Magnetization steps of spins 1/2 on a 10-site fragment of the triangular lattice

All 10 sites have spin s = 1/2. H = Σ J Sᵢ·Sⱼ over 15 bonds:
J = 1 on 1–2, 1–4, 1–5, 2–5, 3–4, 3–7, 3–8, 4–5, 4–8, 6–7, 6–9, 6–10, 7–8, 7–10, 9–10
Bound the lowest energy E(S) of each total spin. With M the total Sᶻ, which M are provably the ground state's in H − hM?

Bounds on E(S) are rounded outwards (lower ones down, upper ones up), and the largest ε is rounded up. Gaps, steps and percentages come from the printed numbers.

The polarized state has E(5) = 15×0.25 = 3.75. A magnon Σ uᵢS⁻ᵢ lowers this by ε if εuᵢ = Σⱼ J sⱼ(uᵢ − uⱼ). Here Σⱼ J sⱼ is 1.5 on {1,3,5,6,8,10}, 1 on {2,9} and 2 on {4,7}, which leads to ε(ε − 2)³(ε³ − 4ε² + 4ε − 1/2)(ε³ − 5ε² + 7ε − 5/2) = 0. The largest ε is the top root of ε³ − 5ε² + 7ε − 5/2, just under 2.8547. Magnons are bosons whose hard cores and SᶻSᶻ repulsion (J > 0) only raise the energy, so E(5 − k) ≥ 3.75 − 2.8547k, and ε is the saturation field.

For S = 1, split H − 0.2M into solvable pieces, whose minima add up to a lower bound. S(A) sums the spins on the sites A, and a ⊗ b → c gives the sizes of two spins and of their sum. M′ is a piece's own M:
  0.2 S₃·S₈ − 0.2M′ is least at 1/2 ⊗ 1/2 → 0: 0.2×(−0.75) − 0.2×0 = −0.15
  0.6 S₄·S(1,3,5,8) is least at 1/2 ⊗ 2 → 3/2: 0.6×(−1.5) = −0.9; likewise S₇·S(3,6,8,10)
  0.4 S(1,2,5)² is least at spin 1/2: 0.4×0.75 = 0.3; likewise S(6,9,10)²
  0.1 S(1,4,5)² is least at spin 1/2: 0.1×0.75 = 0.075; likewise S(6,7,10)²
  0.2 S(3,4,8)² is least at spin 1/2: 0.2×0.75 = 0.15; likewise S(3,7,8)²
  0.2 S(1,5)·S(2,4) − 0.2M′ is least at 1 ⊗ 1 → 0: 0.2×(−2) − 0.2×0 = −0.4; likewise S(6,10)·S(7,9)
Bonds in several pieces get their full J: 0.8 + 0.2 = 1 on 1–2, 1–5; 0.6 + 2×0.2 = 1 on 1–4; 0.6 + 0.4 = 1 on 3–4; 2×0.4 + 0.2 = 1 on 3–8 (and bonds equivalent by symmetry). The pieces' fields total 0.2 on every site. Subtract the squares' s(s+1) terms, 3.15. The sum is −0.15 − 2×0.9 + 2×0.3 + 2×0.075 + 2×0.15 − 2×0.4 − 3.15 = −4.85, so at M = S, E(S) ≥ −4.85 + 0.2S.

A moment bound minimizes ⟨H⟩ requiring only ⟨O†O⟩ ≥ 0 for spin polynomials O of a given degree (at degree 3, scalars and vectors on connected sites), and that S² acts as S(S+1) in the moments used. From degree 2 it also uses two facts about a sector's lowest state: ⟨[H, Sᵢ·Sⱼ×Sₖ]⟩ = 0, and ⟨[O, [H, O]]⟩ ≥ 0 for O = Σ c Sᵢ·Sⱼ. At S = 1 the sizes are 14 (<0.1 s), 123 (<0.1 s) and 214 (0.1 s) moments. Certified bounds on E(S), with the pieces retuned for each S:
S | multiplets | magnons ≥ | pieces ≥ | degree 1 ≥ | degree 2 ≥ | degree 3 ≥ | trial ≤
4 | 9 | 0.895 | 0.750 | −3.082 | 0.895 | 0.895 | 0.896
3 | 35 | −1.960 | −2.000 | −4.865 | −1.499 | −1.486 | −1.482
2 | 75 | −4.815 | −3.862 | −6.137 | −2.969 | −2.876 | −2.852
1 | 90 | −7.669 | −4.650 | −6.734 | −4.078 | −4.070 | −4.069
0 | 42 | −10.524 | −4.750 | −6.251 | −4.251 | −4.251 | −4.249

Relative to the spectrum's width, about 3.75 + 4.249 = 7.999, the worst gaps to the trial energies are 78% for magnons (at S = 0), 13% for pieces (at S = 2), 50% for degree 1 (at S = 4), 1.5% for degree 2 (at S = 2) and 0.30% for degree 3 (at S = 2).

M = S is lowest wherever its trial energy − hS is below the lower bound − hS′ of every other spin S′. That proves these steps below saturation:
  M = 0 between h = 0 and −4.07 + 4.249 = 0.179
  M = 1 between h = −4.069 + 4.251 = 0.182 and −2.876 + 4.069 = 1.193
  M = 2 between h = −2.852 + 4.07 = 1.218 and −1.486 + 2.852 = 1.366
  M = 3 between h = −1.482 + 2.876 = 1.394 and 0.895 + 1.482 = 2.377
  M = 4 between h = 0.896 + 1.486 = 2.382 and 3.75 − 0.896 = 2.854
The widest of these, at 1/5 of the full M, spans 35% of the saturation field.